Euler–Rayleigh sums for a confined well in three dimensions

(a) A particle in three dimensions is kept in r < 1, with ψ = 0 at r = 1. It has H = p² − λv, with ħ = 1 and v = 1/r − 1. Enclose the coupling λ₁ above which it has a negative level. Also bound the next such coupling λ₂ with the same symmetry.
(b) Enclose the coupling λ₁ above which it has a negative level with angular momentum ℓ = 1. The rest is as in (a).
(c) Enclose the coupling λ₁ above which it has a negative level with angular momentum ℓ = 2. The rest is as in (a).

Bounds are rounded outwards (lower ones down, upper ones up). Gaps and percentages come from the rounded numbers as printed.

(a) The lowest state f is radial. Here ∇²f = f″ + 2f′/r, with weight r². The wall sets f(1) = 0. The regular solution of −∇²f = λvf is Σ(−λ)ᵏfₖ, with f₀ = 1, and each rⁿ in vfₖ puts rⁿ⁺²/((n + 2)(n + 3)) into fₖ₊₁. With cₖ = fₖ(1), Σ(−λ)ᵏcₖ is entire of order ½ and equals Π(1 − λ/λⱼ). Newton's identities give sₖ = Σλⱼ⁻ᵏ, and sₖ^(−1/k) < λ₁ < sₖ₋₁/sₖ.

Order 1:
  f₁ = r/2 − r²/6
  c₁ = 1/2 − 1/6 = 1/3
  s₁ = c₁ = 1/3
so λ₁ ≥ 3.

Order 2:
  f₂ = r²/12 − r³/18 + r⁴/120
  c₂ = 1/12 − 1/18 + 1/120 = 13/360
  s₂ = c₁s₁ − 2c₂ = 1/9 − 13/180 = 7/180
so λ₁ ≥ 5.07 and λ₁ ≤ 8.58.

Order 3:
  f₃ = r³/144 − r⁴/144 + 23r⁵/10800 − r⁶/5040
  c₃ = 1/144 − 1/144 + 23/10800 − 1/5040 = 73/37800
  s₃ = c₁s₂ − c₂s₁ + 3c₃ = 7/540 − 13/1080 + 73/12600 = 127/18900
so λ₁ ≥ 5.299 and λ₁ ≤ 5.788.

Order 4:
  f₄ = r⁴/2880 − r⁵/2160 + 7r⁶/32400 − 11r⁷/264600 + r⁸/362880
  c₄ = 1/2880 − 1/2160 + 7/32400 − 11/264600 + 1/362880 = 781/12700800
  s₄ = c₁s₃ − c₂s₂ + c₃s₁ − 4c₄ = 127/56700 − 91/64800 + 73/113400 − 781/3175200 = 979/793800
so λ₁ ≥ 5.3362 and λ₁ ≤ 5.4485.

So 5.3362 ≤ λ₁ ≤ 5.4485, a gap of 2.1% of λ₁ itself. Numerically (uncertified) λ₁ ≈ 5.34558. On the same scale the lower bounds 3.0000, 5.0700, 5.2990 and 5.3362 miss it by 44%, 5.2%, 0.87% and 0.18%, and the upper bounds 8.5800, 5.7880 and 5.4485 by 61%, 8.3% and 1.9%.

Removing the first term from s₂, which works best, gives λ₂ ≥ (7/180 − 1/5.4485²)^(−1/2) ≥ 13.8, against about 18.7 (uncertified).

(b) Writing ψ = rYf(r), with Y a spherical harmonic, makes f a radial function in 5 dimensions, with ∇²f = f″ + 4f′/r and weight r⁴. The regular solution of −∇²f = λvf is Σ(−λ)ᵏfₖ, with f₀ = 1, and each rⁿ in vfₖ puts rⁿ⁺²/((n + 2)(n + 5)) into fₖ₊₁.

Order 1:
  f₁ = r/4 − r²/10
  c₁ = 1/4 − 1/10 = 3/20
  s₁ = c₁ = 3/20
so λ₁ ≥ 6.6.

Order 2:
  f₂ = r²/40 − 7r³/360 + r⁴/280
  c₂ = 1/40 − 7/360 + 1/280 = 23/2520
  s₂ = c₁s₁ − 2c₂ = 9/400 − 23/1260 = 107/25200
so λ₁ ≥ 15.3 and λ₁ ≤ 35.4.

Order 3:
  f₃ = r³/720 − r⁴/630 + 29r⁵/50400 − r⁶/15120
  c₃ = 1/720 − 1/630 + 29/50400 − 1/15120 = 47/151200
  s₃ = c₁s₂ − c₂s₁ + 3c₃ = 107/168000 − 23/16800 + 47/50400 = 101/504000
so λ₁ ≥ 17.08 and λ₁ ≤ 21.19.

Order 4:
  f₄ = r⁴/20160 − r⁵/13440 + 109r⁶/2721600 − 97r⁷/10584000 + r⁸/1330560
  c₄ = 1/20160 − 1/13440 + 109/2721600 − 97/10584000 + 1/1330560 = 3581/523908000
  s₄ = c₁s₃ − c₂s₂ + c₃s₁ − 4c₄ = 101/3360000 − 2461/63504000 + 47/1008000 − 3581/130977000 = 31711/2993760000
so λ₁ ≥ 17.52 and λ₁ ≤ 18.92.

So 17.52 ≤ λ₁ ≤ 18.92, a gap of 7.9% of λ₁ itself. Numerically (uncertified) λ₁ ≈ 17.733. On the same scale the lower bounds 6.60, 15.30, 17.08 and 17.52 miss it by 63%, 14%, 3.7% and 1.2%, and the upper bounds 35.40, 21.19 and 18.92 by 100%, 19% and 6.7%.

Removing the first term from s₃, which works best, gives λ₂ ≥ (101/504000 − 1/18.92³)^(−1/3) ≥ 26.6, against about 39.2 (uncertified).

(c) Writing ψ = r²Yf(r), with Y a spherical harmonic, makes f a radial function in 7 dimensions, with ∇²f = f″ + 6f′/r and weight r⁶. The regular solution of −∇²f = λvf is Σ(−λ)ᵏfₖ, with f₀ = 1, and each rⁿ in vfₖ puts rⁿ⁺²/((n + 2)(n + 7)) into fₖ₊₁.

Order 1:
  f₁ = r/6 − r²/14
  c₁ = 1/6 − 1/14 = 2/21
  s₁ = c₁ = 2/21
so λ₁ ≥ 10.5.

Order 2:
  f₂ = r²/84 − 5r³/504 + r⁴/504
  c₂ = 1/84 − 5/504 + 1/504 = 1/252
  s₂ = c₁s₁ − 2c₂ = 4/441 − 1/126 = 1/882
so λ₁ ≥ 29.6 and λ₁ ≤ 84.

Order 3:
  f₃ = r³/2016 − 11r⁴/18144 + r⁵/4200 − r⁶/33264
  c₃ = 1/2016 − 11/18144 + 1/4200 − 1/33264 = 61/623700
  s₃ = c₁s₂ − c₂s₁ + 3c₃ = 1/9261 − 1/2646 + 61/207900 = 239/10187100
so λ₁ ≥ 34.9 and λ₁ ≤ 48.4.

So 34.9 ≤ λ₁ ≤ 48.4, a gap of 36% of λ₁ itself. Numerically (uncertified) λ₁ ≈ 37.64. On the same scale the lower bounds 10.5, 29.6 and 34.9 miss it by 72%, 21% and 7.3%, and the upper bounds 84.0 and 48.4 by 123% and 29%.

Removing the first term from s₃, which works best, gives λ₂ ≥ (239/10187100 − 1/48.4³)^(−1/3) ≥ 40.8, against about 67.2 (uncertified).